Local energies for two electrons on two triangles that share a side

The bonds ⟨ij⟩ are 1–2, 1–3, 2–3, 2–4, 3–4. An up and a down electron hop with amplitude −t, and have energy U on the same site and V on bonded sites. Enclose the lowest eigenvalue E₀ for
  (a) t = 1; U = −2; V = −2
  (b) t = 1 on 2–3 and 2 elsewhere; U = −8; V = −1
  (c) t = 1; U = 2; V = 1

Bounds are rounded outwards (lower ones down, upper ones up). Percentages come from the rounded numbers as printed.

(a) Let ψ depend on the particles' sites, in the order named. No off-diagonal element is positive, so by Perron–Frobenius some ground state is nonnegative and has every symmetry. Up to the site permutations (1 4) and (2 3), and exchanging the electrons, the amplitudes (with their weights) are ψ₁ on [1,1] (2), ψ₂ on [1,2] (8), ψ₃ on [1,4] (2), ψ₄ on [2,2] (2), ψ₅ on [2,3] (2). The weight w counts the configurations that share an amplitude. H is symmetric for the squared norm Σ wψ², and ⟨H⟩ = Σ wψ(Hψ)/Σ wψ². On the amplitudes, H acts as
  (Hψ)₁ = −2ψ₁ − 4ψ₂
  (Hψ)₂ = −ψ₁ − 3ψ₂ − ψ₃ − ψ₄ − ψ₅
  (Hψ)₃ = −4ψ₂
  (Hψ)₄ = −4ψ₂ − 2ψ₄ − 2ψ₅
  (Hψ)₅ = −4ψ₂ − 2ψ₄ − 2ψ₅
The row sums are −6, −7, −4, −8, −8, so E₀ ≥ −8 (Gershgorin).

For any positive ψ, the lowest level is a weighted average of the entry-by-entry ratios Hψ/ψ, as the overlap of ψ with that nonnegative ground state shows. So the least ratio is a lower bound (Barta), while ⟨H⟩ is an upper bound. ψ = (4, 4, 3, 5, 5) gives Hψ = (−24, −29, −16, −36, −36), with ratios of about −6, −7.25, −5.33, −7.2, −7.2. The least gives E₀ ≥ −29/4 = −7.25, and ⟨H⟩ = (−192 − 928 − 96 − 360 − 360)/(32 + 128 + 18 + 50 + 50) = −968/139 ≤ −6.9640.

ψ = (12, 15, 9, 20, 20) gives Hψ = (−84, −106, −60, −140, −140), with ratios of about −7, −7.07, −6.67, −7, −7. The least gives E₀ ≥ −106/15 ≥ −7.0667, and ⟨H⟩ = (−2016 − 12720 − 1080 − 5600 − 5600)/(288 + 1800 + 162 + 800 + 800) = −1228/175 ≤ −7.0171.

ψ = (32, 40, 23, 53, 53) gives Hψ = (−224, −281, −160, −372, −372), with ratios of about −7, −7.025, −6.96, −7.02, −7.02. The least gives E₀ ≥ −7.025, and ⟨H⟩ = (−14336 − 89920 − 7360 − 39432 − 39432)/(2048 + 12800 + 1058 + 5618 + 5618) ≤ −7.0179.

Hence −7.025 ≤ E₀ ≤ −7.0179, a gap of 0.14% of the trial energy's depth below the best unsymmetrized configuration (at −2). Numerically (uncertified) E₀ ≈ −7.01793, so the lower bound has over 99% of the slack.

(b) Now
  (Hψ)₁ = −8ψ₁ − 8ψ₂
  (Hψ)₂ = −2ψ₁ − 2ψ₂ − 2ψ₃ − 2ψ₄ − 2ψ₅
  (Hψ)₃ = −8ψ₂
  (Hψ)₄ = −8ψ₂ − 8ψ₄ − 2ψ₅
  (Hψ)₅ = −8ψ₂ − 2ψ₄ − ψ₅
The row sums are −16, −10, −8, −18, −11, so E₀ ≥ −18.

ψ = (5, 3, 2, 6, 3) gives Hψ = (−64, −38, −24, −78, −39), with ratios of about −12.8, −12.67, −12, −13, −13. The least gives E₀ ≥ −13, and ⟨H⟩ = (−640 − 912 − 96 − 936 − 234)/(50 + 72 + 8 + 72 + 18) = −1409/110 ≤ −12.8090.

ψ = (53, 32, 20, 67, 33) gives Hψ = (−680, −410, −256, −858, −423), with ratios of about −12.83, −12.81, −12.8, −12.81, −12.82. The least gives E₀ ≥ −680/53 ≥ −12.8302, and ⟨H⟩ = (−72080 − 104960 − 10240 − 114972 − 27918)/(5618 + 8192 + 800 + 8978 + 2178) ≤ −12.8141.

Hence −12.8302 ≤ E₀ ≤ −12.8141, a gap of 0.33% of the trial energy's depth below the best unsymmetrized configuration (at −8). Numerically E₀ ≈ −12.8142, so the lower bound has over 99% of the slack.

(c) Now
  (Hψ)₁ = 2ψ₁ − 4ψ₂
  (Hψ)₂ = −ψ₁ − ψ₃ − ψ₄ − ψ₅
  (Hψ)₃ = −4ψ₂
  (Hψ)₄ = −4ψ₂ + 2ψ₄ − 2ψ₅
  (Hψ)₅ = −4ψ₂ − 2ψ₄ + ψ₅
The row sums are −2, −4, −4, −4, −5, so E₀ ≥ −5.

ψ = (3, 4, 4, 5, 5) gives Hψ = (−10, −17, −16, −16, −21), with ratios of about −3.33, −4.25, −4, −3.2, −4.2. The least gives E₀ ≥ −17/4 = −4.25, and ⟨H⟩ = (−60 − 544 − 128 − 160 − 210)/(18 + 128 + 32 + 50 + 50) = −551/139 ≤ −3.9640.

ψ = (8, 12, 12, 13, 15) gives Hψ = (−32, −48, −48, −52, −59), with ratios of about −4, −4, −4, −4, −3.93. The least gives E₀ ≥ −4, and ⟨H⟩ = (−512 − 4608 − 1152 − 1352 − 1770)/(128 + 1152 + 288 + 338 + 450) = −4697/1178 ≤ −3.9872.

Hence −4 ≤ E₀ ≤ −3.9872, a gap of 0.32% of the trial energy's depth below the best unsymmetrized configuration (at 0). Numerically E₀ ≈ −3.9874, so the lower bound has 98% of the slack.